The transverse-field Ising model on an open chain of 16, at Γ = 0.5

With Pauli matrices on 16 sites, H = C − Γ Σ Xᵢ and C = Σ J ZᵢZⱼ over 15 bonds:
J = 1 on 1–2, 2–3, 3–4, 4–5, 5–6, 6–7, 7–8, 8–9, 9–10, 10–11, 11–12, 12–13, 13–14, 14–15, 15–16
Bound the lowest energy E₀.

Bounds are rounded outwards (lower ones down, upper ones up), and the values g(b) are rounded down before they are summed. Errors come from the printed bounds.

C is least, −15, in 2 configurations, such as {1,3,5,7,9,11,13,15} down. So −15 − 16×0.5 = −23 ≤ E₀ ≤ −15. Give each site half of its bonds' energy, of size at most ½Σ|J|. Xᵢ anticommutes with that, so E₀ ≥ −2×√(0.5² + 0.5²) − 14×√(0.5² + 1²) ≥ −17.067.

No off-diagonal element is positive, so E₀ ≥ min Hψ/ψ over configurations, for any ψ > 0 (Barta). Take ψ = r^(C/2) with r = 0.483. If flipping site i raises C by 2bᵢ, then Hψ/ψ = Σ g(bᵢ) with g(b) = −b/2 − 0.5×0.483ᵇ, which is at least −1.117 at b = 2, −0.742 at 1, −0.5 at 0, −0.536 at −1, −1.144 at −2. The worst configuration at each value of C:
C | configurations | down spins of the worst | Hψ/ψ
−15 | 2 | {1,3,5,7,9,11,13,15} | 14g(2) + 2g(1) ≥ −17.122
−13 | 30 | {2,4,6,8,10,12,14} | 13g(2) + g(1) + g(0) + g(−1) ≥ −16.299
−11 | 210 | {1,3,5,7,9,11,13} | 12g(2) + g(1) + g(0) + g(−1) + g(−2) ≥ −16.326
−9 | 910 | {2,4,6,8,10,12} | 11g(2) + g(1) + g(0) + g(−1) + 2g(−2) ≥ −16.353
−7 | 2730 | {1,3,5,7,9,11} | 10g(2) + g(1) + g(0) + g(−1) + 3g(−2) ≥ −16.38
−5 | 6006 | {2,4,6,8,10} | 9g(2) + g(1) + g(0) + g(−1) + 4g(−2) ≥ −16.407
−3 | 10,010 | {1,3,5,7,9} | 8g(2) + g(1) + g(0) + g(−1) + 5g(−2) ≥ −16.434
−1 | 12,870 | {2,4,6,8} | 7g(2) + g(1) + g(0) + g(−1) + 6g(−2) ≥ −16.461
1 | 12,870 | {1,3,5,7} | 6g(2) + g(1) + g(0) + g(−1) + 7g(−2) ≥ −16.488
3 | 10,010 | {2,4,6} | 5g(2) + g(1) + g(0) + g(−1) + 8g(−2) ≥ −16.515
5 | 6006 | {1,3,5} | 4g(2) + g(1) + g(0) + g(−1) + 9g(−2) ≥ −16.542
7 | 2730 | {2,4} | 3g(2) + g(1) + g(0) + g(−1) + 10g(−2) ≥ −16.569
9 | 910 | {1,3} | 2g(2) + g(1) + g(0) + g(−1) + 11g(−2) ≥ −16.596
11 | 210 | {2} | g(2) + g(1) + g(0) + g(−1) + 12g(−2) ≥ −16.623
13 | 30 | {1} | g(1) + g(0) + g(−1) + 13g(−2) ≥ −16.65
15 | 2 | {} | 2g(−1) + 14g(−2) ≥ −17.088
So Barta's bound is E₀ ≥ −17.122.

The eigenvector certifies −16.14606 ≤ E₀ ≤ −16.14605. It has mean X ≈ 0.29, and weight ≈ 0.69 on the 2 minima of C. Optimized Barta and Rayleigh bounds, with sizes counted after symmetry, and errors from that upper end relative to the 1.14605 that it gains below −15:
  log ψ ∝ C (1 parameter, 0.1 s): −17.114 (84%) and −15.267 (77%)
  a weight per bond (8 parameters, 0.1 s): −17.034 (77%) and −15.342 (70%)
  + ZᵢZⱼ at distance 2 (15 parameters, 0.5 s): −16.388 (21%) and −15.812 (29%)
  + all ZᵢZⱼ (64 parameters, 8 s): −16.222 (6.6%) and −16.122 (2.1%)
Minimizing ⟨H⟩ subject only to ⟨O†O⟩ ≥ 0 needs no enumeration. It gives −16.406 (23%; 200 moments) with O spanned by 1 and single Paulis, −16.406 (23%; 354 moments) with bond ZZ too and −16.162 (1.4%; 1873 moments, 2 s) with all bond strings.

The two simple lower bounds at other fields, each retuned:
Γ | anticommutation ≥ | r | Barta ≥ | E₀ ≤
0.25 | −15.55 | 0.35 | −15.61 | −15.28
1 | −22.04 | 0.6422 | −22.07 | −20.01
3 | −50.36 | 0.849 | −50.37 | −49.25
10 | −160.73 | 0.9513 | −160.73 | −160.37